Bose–Hubbard model on the honeycomb lattice at fixed chemical potential: moment bootstrap

Each site of the infinite honeycomb lattice holds any number of bosons, n = b†b. A site has 3 neighbours.
H = −Σ_⟨ij⟩ (b_i†b_j + h.c.) + 8 Σ n_i(n_i − 1) − 16 Σ n_i.
Bound e, the lowest energy per site over all particle numbers.

Bounds and proved ranges are rounded outwards (lower ends down, upper ends up). Gaps come from the rounded bounds.

For a first lower bound, dropping (b_i − b_j)†(b_i − b_j) ≥ 0 from every bond leaves 8n(n − 1) − 19n on each site. For n = 0, 1, 2, … this convex function starts 0, −19, −22, −9, 20, so e ≥ −22.

Trial states give the upper bounds −18.141 from a mean-field product with ⟨n⟩ = 1.59 and |⟨b⟩| = 0.97; −18.245 from a product of clusters of 4 sites.

The bootstrap works with the moments of a large periodic lattice's ground state, which stays a ground state when averaged over the space group, complex conjugation and the global phase. Let 1 be a neighbour of site 0, and average over the choices. Then
e = −16⟨n⟩ + 8⟨b†²b²⟩ − 3⟨b₀†b₁⟩.
Minimizing this under constraints that the ground state obeys gives a lower bound. For any operators O, the matrix ⟨O†O′⟩ is positive (positivity), and ⟨[H, O]⟩ = 0 (stationarity). As no O can lower the energy, the matrix G(O, O′) = ½⟨O†[H, O′] + O′†[H, O]⟩ is positive too (stability). For example,
G(b, b) = 16⟨n⟩ − 16⟨b†²b²⟩ + 3⟨b₀†b₁⟩
G(b†, b†) = −16 + 16⟨n⟩ + 16⟨b†²b²⟩ − 3⟨b₀†b₁⟩
G(n, n) = 3⟨b₀†b₁⟩
G(b², b²) = 16⟨b†²b²⟩ − 32⟨b†³b³⟩ + 6⟨b₀†²b₀b₁⟩
G(b†b², b†b²) = −32⟨b†³b³⟩ − 16⟨b†⁴b⁴⟩ + 6⟨b₀†²b₀b₁⟩ + 3⟨b₀†³b₀²b₁⟩
G(b†², b†²) = −32 + 128⟨n⟩ + 176⟨b†²b²⟩ + 32⟨b†³b³⟩ − 12⟨b₀†b₁⟩ − 6⟨b₀†²b₀b₁⟩
G(b, b†b²) = −16⟨b†³b³⟩ + 3⟨b₀†²b₀b₁⟩

The first rung is positivity for the operators 1, b₀², b₀³, and b, b† and n on site 0 and its 3 neighbours. Later rungs add stationarity and stability, which grow with the moments in use, and these groups of operators with their adjoints (not counting any that the first rung has):
hops (24 operators): b_i†b_j, n_j on bonds with an end within one step
far (30 operators): b within three steps
two-step (18 operators): b_i†b_k for two-step paths that contain site 0
cubics (104 operators): b_i, n_i b_i, n_i b_j, b_i†b_j² on the hops' bonds
pairs (37 operators): b_i², b_i b_j there
quartics (55 operators): b_i†²b_i², b_i†²b_i b_j, n_i n_j there
integers: ⟨O†(n₀ − m)(n₀ − m − 1)O′⟩ is positive, for m = 0…3 and O of degree 2 or less
Each dual certificate is checked in interval arithmetic. Its residual is controlled by a priori bounds ⟨b†ᵏbᵏ⟩ ≤ 2.2, 2.6, 2.0, 0.71, … for k = 1, 2, …, which follow from G(bᵏ, bᵏ) ≥ 0.

Each row keeps the earlier constraints. Where there was a choice, the first column shows the gap that each candidate would leave, and the best was taken. Gaps to −18.245 are relative to the size of the best trial state's hopping energy, which is 2.90.
gap if added | added | moments | largest matrix | e ≥ | gap | seconds (other candidates excluded)
– | first rung | 7 | 5 | −22.782 | 156% | 0.03
– | stationarity and stability | 11 | 5 | −22.782 | 156% | 0.02
hops 37%, far 156%, two-step 105%, cubics 65%, pairs 156%, quartics 89%, integers 129% | hops | 111 | 29 | −19.325 | 37% | 0.09
far 37%, two-step 34%, cubics 35%, pairs 37%, quartics 18%, integers 37% | quartics | 316 | 84 | −18.776 | 18% | 0.4
far 18%, two-step 17%, cubics 18%, pairs 18%, integers 16% | integers | 358 | 84 | −18.699 | 16% | 0.6
far 15%, two-step 14%, cubics 14%, pairs 16% | cubics | 1221 | 84 | −18.641 | 14% | 5
far 13%, two-step 12%, pairs 14% | two-step | 1450 | 102 | −18.607 | 12% | 8
far 12%, pairs 12% | far | 1560 | 102 | −18.599 | 12% | 9
– | pairs | 1641 | 102 | −18.598 | 12% | 12
The last rung has 117 stationarity equations. Its gap is 34%* without quartics, 34% without stability, 17% without hops, 16% without integers, 14% without cubics, 13% without two-step, 13% without stationarity and still 12% without far or without pairs. An asterisk means that the solver stalled short of the optimum, and the entry is the best that was certified with those constraints or some of them.

Some optimal moments of the first and last rungs follow. They are uncertified, and quantities at an optimum use their unrounded values. Extremizing a moment on the last rung, with the energy held below the best trial state's, proves a range for it. A dash marks a first-rung moment that isn't in e, or a range that wasn't calculated.
moment | first rung | last rung | proved range
⟨n⟩ | 1.69 | 1.62 | 1.40 to 1.80
⟨b†²b²⟩ | 1.16 | 1.31 | 0.86 to 1.69
⟨b₀†b₁⟩ | 1.69 | 1.06 | 0.83 to 1.15
⟨n₀n₁⟩ | – | 2.541 | –
⟨b†³b³⟩ | – | 0.183 | –
At the last optimum, G(b, b†b²)² ≤ G(b, b) G(b†b², b†b²) reads 0.798² ≤ 8.12 × 2.26. The density is strictly between 1 and 2, which excludes a Mott insulator of integer filling. In all, −18.598 ≤ e ≤ −18.245. Fitted to the last rung's moments, the operator A ≈ b₀ + 1.75n₀b₀ − 1.31 Σ_j b_j + 0.55n₀ Σ_j b_j − 0.48 Σ_j n_j b_j has ⟨A†A⟩ = 0.062 before rounding, against 1.6 for its first term alone, so its square is a nearly tight constraint.

With stationarity, stability, hops, quartics and integers added, at other chemical potentials:
coefficient of Σ n | e ≥ | trial state's e | ⟨n⟩
−8 | −8.50 | −8.34 | 0.96 to 1.11
−12 | −12.90 | −12.57 | 1.01 to 1.51
−20 | −25.87 | −25.22 | 1.62 to 2.14
−24 | −33.83 | −33.14 | 1.84 to 2.37